Random springs in a harmonic tetragonal lattice: the zero-point energy

Atoms of mass 1 on the infinite tetragonal lattice (square layers directly above one another) have one displacement x each. A site has 4 in-plane bonds and 2 interlayer bonds. A bond costs ½K(x_i − x_j)², with K = 2 (in-plane) and 1 (interlayer). Independently, with probability 1/2, each interlayer bond has its stiffness multiplied by 4.
Bound the quantum ground-state energy per atom, e, with ħ = 1.

Bounds and ranges, including those in percent, are rounded outwards (lower ends down, upper ends up). Gaps and other percentages come from the printed bounds.

Let ξ = 1 or 4 be the factor on an interlayer bond's stiffness, so that ξ_k = ⟨ξᵏ⟩ = 5/2, 17/2, 65/2, 257/2. With D the force-constant matrix in mass-weighted coordinates, e = ½ tr √D per atom. This is 1.53773 to 1.53780 if every ξ = 1, and 1.94304 to 1.94313 if every ξ = 4. It is jointly concave in the ξ's and, as a trace norm, jointly convex in their square roots. By Jensen's inequality, the uniform crystal with ξ = 5/2 gives e ≤ 1.7567, and that with ξ = 9/4 = ⟨√ξ⟩² gives e ≥ 1.7229. Raising one ξ lowers D^(−1/2), and with it the slope of e in any other, so e is also concave in the probability. Two pure domains thus give e ≥ 1/2 × 1.53773 + 1/2 × 1.94304 ≥ 1.7403.

At most μ₀ = 1 mode per atom can have ω > 0. The moments μ_k = tr Dᵏ per atom are sums over closed walks on the springs. Staying on one has the weight K(1/m_i + 1/m_j), and stepping to another at the same atom ±K/m. Using one interlayer bond j times brings a factor ξ_j:
μ₁ = 8 + 2ξ₁ = 13
μ₂ = 80 + 32ξ₁ + 4ξ₂ + 2ξ₁² = 413/2
μ₃ = 896 + 480ξ₁ + 96ξ₂ + 48ξ₁² + 8ξ₃ + 12ξ₁ξ₂ = 3727
μ₄ = 10816 + 7168ξ₁ + 1792ξ₂ + 1088ξ₁² + 256ξ₃ + 384ξ₁ξ₂ + 16ξ₄ + 32ξ₁ξ₃ + 18ξ₂² + 4ξ₁²ξ₂ = 73417

Now 2e sums ω over the modes, and μ_k sums ω²ᵏ. By Hölder's inequality, e ≤ ½√(μ₀μ₁) ≤ 1.8028 and e ≥ ½√(μ₁³/μ₂) ≥ 1.6308. Polynomials that are nonnegative for ω ≥ 0 and have no odd power beyond ω, summed over the modes, do better:
(ω − 3)²(ω − 5)²(ω² + 16ω + 79) = ω⁶ − 83ω⁴ + 3811ω² − 15360ω + 17775 ≥ 0, so 30720e ≤ 17775μ₀ + 3811μ₁ − 83μ₂ + μ₃, or e ≤ 1.7548.
ω(ω − 3)²(ω − 5)²(79ω³ + 1264ω² + 7201ω + 15360) = 79ω⁸ − 5597ω⁶ + 145549ω⁴ − 2066175ω² + 3456000ω ≥ 0, so 6912000e ≥ 2066175μ₁ − 145549μ₂ + 5597μ₃ − 79μ₄, or e ≥ 1.7165.

Such polynomials with n double roots need the moments up to μ_2n, and the best roots are Gauss nodes. The moments are exact, from an expansion in the fluctuations of ξ with the listed number of terms.
n | μ_2n/μ_(2n−1) | terms | e ≥ | e ≤ | gap/upper bound | seconds from n − 1 to n
2 | 19.7 | 76 | 1.7232 | 1.7528 | 1.7% | 0.002
3 | 21.9 | 448 | 1.7383 | 1.7476 | 0.53% | 0.004
4 | 23.3 | 2484 | 1.7424 | 1.7463 | 0.22% | 0.01
5 | 24.2 | 13372 | 1.74405 | 1.74588 | 0.10% | 0.05
6 | 24.9 | 70904 | 1.74472 | 1.74571 | 0.057% | 0.3
8 | 25.7 | 1941894 | 1.74522 | 1.74560 | 0.022% | 13
In all, 1.74522 ≤ e ≤ 1.74560.

The random mixture lies 0.27% to 0.30% above two pure domains. At other probabilities, with n = 7:
probability | μ₁ | μ₂ | e ≥ | e ≤ | excess over domains
0.1 | 10.6 | 134.98 | 1.57972 | 1.58028 | 0.08% to 0.13%
0.25 | 11.5 | 161.125 | 1.64249 | 1.64308 | 0.20% to 0.25%
0.75 | 14.5 | 254.125 | 1.84509 | 1.84566 | 0.17% to 0.22%
0.9 | 15.4 | 283.78 | 1.90393 | 1.90449 | 0.07% to 0.11%